8 to 28 fermions held together by gravity

N identical fermions move in the three-dimensional continuum at zero total momentum, with H = Σpᵢ²/2m + Σv(rᵢⱼ) over all pairs and v(r) = −1/r. Units are ħ = m = 1. They have three spin states. Bound the bottom E of the spectrum when these hold 3 + 3 + 2, 4 + 4 + 2, 6 + 6 + 1 or 20 + 6 + 2 particles.

Bounds are rounded outwards (lower ones down, upper ones up), with each boson energy in the summary rounded up. Gaps come from the printed numbers.

Pairs. At zero total momentum H is the sum over pairs of ap² + v with a = 2/N (Hall–Post), so an even pair is above that operator's lowest even level, and an odd pair above its lowest odd one (0 if there is none). Even pairs outnumber odd ones by at most Σ(column − row) over the Young diagram whose columns are the spin populations.
Stars. H is also half the sum, over each choice of a central particle, of the others moving independently around it in ap² + v with a = 1/(N − 1) (Lévy-Leblond). They must fill its levels by Pauli's rule. Let Fₙ be the sum of the lowest n states; labels such as 1p count the levels within a partial wave. A spin state with n particles then contributes [(N − n)Fₙ + nFₙ₋₁]/2.
Upper bounds come from determinants of oscillator orbitals, the lowest being exp(−r²/2s), filled in the order x, y, z, xx, xy, xz, yy, …. With Q quanta, their internal kinetic energy is (Q + (3/2)(N − 1))/2s, and their potential energy is a sum of Talmi integrals Iₖ, the means of v in the densities r²ᵏ exp(−r²/2s). As v is concave in r², any tangent α + λr² lies above it, and that solvable problem bounds E from the same side (envelope theory).

N = 3 + 3 + 2. At a = 1/4 the even and odd levels are −1 and −1/4. The diagram gives 0, so at least 14 of the 28 pairs are odd, and E ≥ 14 × (−1) + 14 × (−1/4) ≥ −17.50. At a = 1/7 the lowest states are at or above −7/4 (1s) and −7/16 (2s, 1p ×3), so E ≥ 5 F₃ + 6 F₂ + F₁ = 5 × (−21/8) + 6 × (−35/16) + 1 × (−7/4) ≥ −28.00. The determinant has Q = 5 and ⟨H⟩ = 7.75/s + 12I₀ + 12I₁ + 4I₂. At s = 0.77, I₀, I₁, … ≈ −0.90927, −0.60618, −0.48495, so ⟨H⟩ ≈ 10.065 − 20.125 and E ≤ −10.06. The tangent at r = 2.45 has α ≈ −0.61224 and λ ≈ 0.033999, so E ≤ 28α + 15.5√(16λ) ≤ −5.71.

N = 4 + 4 + 2. At a = 1/5 the even and odd levels are −5/4 and −5/16. The diagram gives −5, so at least 25 of the 45 pairs are odd, and E ≥ 20 × (−5/4) + 25 × (−5/16) ≥ −32.82. At a = 1/9 the lowest states are at or above −9/4 (1s) and −9/16 (2s, 1p ×3), so E ≥ 6 F₄ + 4 F₃ + 4 F₂ + F₁ = 6 × (−63/16) + 4 × (−27/8) + 4 × (−45/16) + 1 × (−9/4) ≥ −50.63. The determinant has Q = 7 and ⟨H⟩ = 10.25/s + (65/4)I₀ + (45/2)I₁ + (25/4)I₂. At s = 0.552, I₀, I₁, … ≈ −1.074, −0.7159, −0.5728, so ⟨H⟩ ≈ 18.57 − 37.14 and E ≤ −18.57. The tangent at r = 2.08 has α ≈ −0.7212 and λ ≈ 0.05556, so E ≤ 45α + 20.5√(20λ) ≤ −10.84.

N = 6 + 6 + 1. At a = 2/13 the even and odd levels are −13/8 and −13/32. The diagram gives −22, so at least 50 of the 78 pairs are odd, and E ≥ 28 × (−13/8) + 50 × (−13/32) ≥ −65.9. At a = 1/12 the lowest states are at or above −3 (1s), −3/4 (2s, 1p ×3) and −1/3 (3s), so E ≥ 7 F₆ + 6 F₅ + 6 F₁ = 7 × (−19/3) + 6 × (−6) + 6 × (−3) ≥ −98.4. The determinant has Q = 14 and ⟨H⟩ = 16/s + (1297/64)I₀ + (681/16)I₁ + (7/32)I₂ + (189/16)I₃ + (201/64)I₄. At s = 0.523, I₀, I₁, … ≈ −1.1033, −0.73553, −0.58842, −0.50436, −0.44832, so ⟨H⟩ ≈ 30.59 − 61.16 and E ≤ −30.5. The tangent at r = 2.19 has α ≈ −0.6849 and λ ≈ 0.04760, so E ≤ 78α + 32√(26λ) ≤ −17.8.

N = 20 + 6 + 2. At a = 1/14 the even and odd levels are −7/2 and −7/8. The diagram gives −196, so at least 287 of the 378 pairs are odd, and E ≥ 91 × (−7/2) + 287 × (−7/8) ≥ −570. At a = 1/27 the lowest states are at or above −27/4 (1s), −27/16 (2s, 1p ×3), −3/4 (3s, 2p ×3, 1d ×5) and −27/64 (4s, 3p ×3, 2d ×5), so E ≥ 4 F₂₀ + 10 F₁₉ + 11 F₆ + 3 F₅ + 13 F₂ + F₁ = 4 × (−729/32) + 10 × (−1431/64) + 11 × (−57/4) + 3 × (−27/2) + 13 × (−135/16) + 1 × (−27/4) ≥ −629. The determinant has Q = 53 and ⟨H⟩ = 46.75/s + (6353/128)I₀ + (28563/128)I₁ − (9907/64)I₂ + (21051/64)I₃ − (23835/128)I₄ + (15015/128)I₅. At s = 0.251, I₀, I₁, … ≈ −1.5926, −1.0617, −0.84938, −0.72804, −0.64715, −0.58832, so ⟨H⟩ ≈ 186 − 372 and E ≤ −186. The tangent at r = 1.71 has α ≈ −0.8772 and λ ≈ 0.1000, so E ≤ 378α + 93.5√(56λ) ≤ −110.

Summary. The first bound puts every pair in the even level. The gap is between the best lower bound and the upper one, relative to the size of the lower bound.
N | no Pauli rule | parity | stars | upper bound | gap
3 + 3 + 2 | −28.00 | −17.50 | −28.00 | −10.06 | 43% (parity)
4 + 4 + 2 | −56.25 | −32.82 | −50.63 | −18.57 | 43% (parity)
6 + 6 + 1 | −126.8 | −65.9 | −98.4 | −30.5 | 54% (parity)
20 + 6 + 2 | −1323 | −570 | −629 | −186 | 67% (parity)
Subtracting the energy of a Gaussian state of as many bosons proves that antisymmetry costs at least −17.50 + 23.76 = 6.26 for N = 8, −32.82 + 47.74 = 14.92 for N = 10, −65.9 + 107.5 = 41.6 for N = 13 and −570 + 1122 = 552 for N = 28.